A one-dimensional mixture of five Bose gases with contact repulsion

Spinless particles fill an infinite line, with ħ = 1, total density 1 and pair potentials λc δ(x − x′). We bound the ground-state energy per particle, E, at λ = 0.05, 0.2, 0.5 and 2.

Species | Density | Mass | c with A | c with B | c with C | c with D | c with E
A (boson) | 0.2 | 1 | 3 | 3 | 2 | 3 | 2
B (boson) | 0.1 | 4 | 3 | 8 | 3 | 1 | 0
C (boson) | 0.3 | 2 | 2 | 3 | 4 | 1 | 4
D (boson) | 0.3 | 2 | 3 | 1 | 1 | 4 | 2
E (boson) | 0.1 | 1 | 2 | 0 | 4 | 2 | 2

Bounds on E and e(γ) are rounded outwards (lower ones down, upper ones up). Gaps come from the printed numbers.

A Lieb–Liniger gas of density n, inverse mass μ and coupling g has the energy density μn³e(γ)/2, with γ = g/(μn). Here e rises from γ at weak coupling to π²/3, and is enclosed from its integral equation, at the unrounded γ. The lowest state of any symmetry is bosonic, so this is a lower bound for any set of species that share μ and g. Split H into such pieces, where the μ's of those that hold a species add to at most its 1/mass, and the g's of those that hold a pair to at most its λc. The pieces' energies add to a lower bound.

λ | Piece | n | μ | g | γ | e(γ) ≥ | Energy
0.05 | ACDE | 0.9 | 0.22 | 0.05 | 0.253 | 0.20277 | 0.01626
0.05 | ABC | 0.6 | 0.076 | 0.036 | 0.789 | 0.53151 | 0.00436
0.05 | ABD | 0.6 | 0.025 | 0.014 | 0.933 | 0.60606 | 0.00164
0.05 | ACE | 0.6 | 0.092 | 0.014 | 0.254 | 0.20356 | 0.00202
0.05 | ADE | 0.6 | 0.13 | 0.0357 | 0.458 | 0.33971 | 0.00477
0.05 | BC | 0.4 | 0.112 | 0.1 | 2.23 | 1.1281 | 0.00404
0.05 | BD | 0.4 | 0.0335 | 0.0357 | 2.66 | 1.2599 | 0.00135
0.05 | A | 0.2 | 0.457 | 0.0003 | 0.00328 | 0.0031763 | 0.00001
0.05 | B | 0.1 | 0.0035 | 0.2143 | 612 | 3.2684 | 0.00001
0.05 | D | 0.3 | 0.0915 | 0.0646 | 2.35 | 1.1667 | 0.00144
0.05 | E | 0.1 | 0.558 | 0.0003 | 0.00538 | 0.0052027 | 1×10⁻⁶
So E ≥ 0.0359. Unused coupling: AB 0.1, AD 0.0503, AE 0.0003, BC 0.014, BD 0.0003, CE 0.136, DE 0.0143.
0.2 | ACDE | 0.9 | 0.23 | 0.2 | 0.966 | 0.6224 | 0.05218
0.2 | ABC | 0.6 | 0.083 | 0.13 | 2.61 | 1.244 | 0.01115
0.2 | ABD | 0.6 | 0.039 | 0.067 | 2.86 | 1.315 | 0.00554
0.2 | ACE | 0.6 | 0.083 | 0.067 | 1.35 | 0.7975 | 0.00715
0.2 | ADE | 0.6 | 0.14 | 0.133 | 1.58 | 0.8957 | 0.01354
0.2 | BC | 0.4 | 0.1 | 0.4 | 10.0 | 2.310 | 0.00739
0.2 | BD | 0.4 | 0.0276 | 0.133 | 12.0 | 2.437 | 0.00215
0.2 | A | 0.2 | 0.425 | 0.003 | 0.0353 | 0.03256 | 0.00006
0.2 | B | 0.1 | 0.0004 | 0.87 | 21800 | 3.288 | 7×10⁻⁷
0.2 | C | 0.3 | 0.004 | 0.003 | 2.50 | 1.211 | 0.00007
0.2 | D | 0.3 | 0.0634 | 0.267 | 14.0 | 2.532 | 0.00217
So E ≥ 0.1014. Unused coupling: AB 0.403, AC 0.003, AD 0.2, BC 0.07, CE 0.533, DE 0.067.
0.5 | ACDE | 0.9 | 0.26 | 0.5 | 2.14 | 1.096 | 0.1039
0.5 | ABC | 0.6 | 0.16 | 0.42 | 4.38 | 1.658 | 0.0287
0.5 | ABD | 0.6 | 0.028 | 0.077 | 4.58 | 1.696 | 0.0051
0.5 | ACE | 0.6 | 0.038 | 0.0774 | 3.39 | 1.450 | 0.0060
0.5 | ADE | 0.6 | 0.2 | 0.421 | 3.51 | 1.477 | 0.0319
0.5 | BC | 0.4 | 0.042 | 1 | 59.5 | 3.079 | 0.0041
0.5 | BD | 0.4 | 0.012 | 0.423 | 88.1 | 3.145 | 0.0012
0.5 | A | 0.2 | 0.314 | 0.0046 | 0.0732 | 0.06518 | 0.0001
0.5 | B | 0.1 | 0.008 | 2.08 | 2600 | 3.284 | 0.00001
0.5 | E | 0.1 | 0.502 | 0.0016 | 0.0319 | 0.02952 | 7×10⁻⁶
So E ≥ 0.181. Unused coupling: AB 1.003, AC 0.0026, AD 0.502, AE 0.0016, BC 0.08, CC 0.0026, CE 1.4226, DD 0.579, DE 0.079.
2 | ACDE | 0.9 | 0.34 | 2 | 6.54 | 1.987 | 0.2462
2 | ABC | 0.6 | 0.086 | 0.87 | 16.9 | 2.637 | 0.0245
2 | ABD | 0.6 | 0.16 | 1.7 | 17.7 | 2.663 | 0.0460
2 | ACE | 0.6 | 0.074 | 0.8 | 18.0 | 2.672 | 0.0214
2 | AE | 0.3 | 0.336 | 0.63 | 6.25 | 1.951 | 0.0088
2 | B | 0.1 | 0.004 | 13.43 | 33600 | 3.288 | 7×10⁻⁶
2 | E | 0.1 | 0.25 | 0.57 | 22.8 | 2.784 | 0.0003
So E ≥ 0.347. Unused coupling: AB 3.43, AC 0.33, AD 2.3, AE 0.57, BC 5.13, BD 0.3, CC 4.33, CE 5.2, DD 4.3, DE 2.

From above, a group of species shares one Lieb–Liniger wavefunction, with μ averaged over its particles and g over its pairs. Groups that overlap are independent, and add the mean field λc n n′ for each two of their species. Separate domains divide the line; n is then the density inside one, and its energy is weighted by its share.

λ | Group | Domain (share) | n | μ | g | γ | e(γ) ≤ | Energy
0.05 | A | 1 (0.23) | 20/23 | 1 | 0.15 | 0.173 | 0.1441 | 0.01090
0.05 | B | 2 (0.18) | 5/9 | 0.25 | 0.4 | 2.88 | 1.321 | 0.00510
0.05 | E | 2 (0.18) | 5/9 | 1 | 0.1 | 0.180 | 0.1497 | 0.00231
0.05 | C | 3 (0.59) | 30/59 | 0.5 | 0.2 | 0.787 | 0.5301 | 0.01028
0.05 | D | 3 (0.59) | 30/59 | 0.5 | 0.2 | 0.787 | 0.5301 | 0.01028
Mean field adds 0.00763, so E ≤ 0.0465.
0.2 | A | 1 (0.24) | 5/6 | 1 | 0.6 | 0.720 | 0.4939 | 0.03430
0.2 | B | 2 (0.16) | 0.625 | 0.25 | 1.6 | 10.2 | 2.328 | 0.01137
0.2 | E | 2 (0.16) | 0.625 | 1 | 0.4 | 0.640 | 0.4490 | 0.00877
0.2 | C | 3 (0.6) | 0.5 | 0.5 | 0.8 | 3.20 | 1.404 | 0.02633
0.2 | D | 3 (0.6) | 0.5 | 0.5 | 0.8 | 3.20 | 1.404 | 0.02633
Mean field adds 0.03000, so E ≤ 0.1371.
0.5 | A | 1 (0.25) | 0.8 | 1 | 1.5 | 1.88 | 1.007 | 0.0644
0.5 | B | 2 (0.15) | 2/3 | 0.25 | 4 | 24.0 | 2.807 | 0.0156
0.5 | E | 2 (0.15) | 2/3 | 1 | 1 | 1.50 | 0.8624 | 0.0192
0.5 | C | 3 (0.6) | 0.5 | 0.5 | 2 | 8.00 | 2.147 | 0.0403
0.5 | D | 3 (0.6) | 0.5 | 0.5 | 2 | 8.00 | 2.147 | 0.0403
Mean field adds 0.0750, so E ≤ 0.255.
2 | A | 1 (0.25) | 0.8 | 1 | 6 | 7.50 | 2.097 | 0.1342
2 | B | 2 (0.13) | 10/13 | 0.25 | 16 | 83.2 | 3.138 | 0.0232
2 | E | 2 (0.13) | 10/13 | 1 | 4 | 5.20 | 1.802 | 0.0533
2 | CD | 3 (0.62) | 30/31 | 0.5 | 5 | 10.3 | 2.334 | 0.3279
So E ≤ 0.539.

Method | λ = 0.05 | λ = 0.2 | λ = 0.5 | λ = 2
E ≥, pieces of one species (0.1 s per λ) | 0.0133 | 0.0311 | 0.043 | 0.054
E ≥, pieces of up to two species (0.2 s) | 0.0267 | 0.0703 | 0.110 | 0.167
E ≥, pieces of up to three species (0.3 s) | 0.0338 | 0.0933 | 0.158 | 0.286
E ≥, pieces of up to four species (0.3 s) | 0.0359 | 0.1014 | 0.181 | 0.347
E ≥, pieces of up to five species (0.3 s) | 0.0359 | 0.1014 | 0.181 | 0.347
E ≤, all independent | 0.0529 | 0.1892 | 0.439 | 1.635
E ≤, one group | 0.0519 | 0.1690 | 0.330 | 0.673
E ≤, all apart | 0.0724 | 0.2156 | 0.388 | 0.695
E ≤, best grouping | 0.0465 | 0.1371 | 0.255 | 0.539
best gap/upper bound | 23% | 26% | 29% | 36%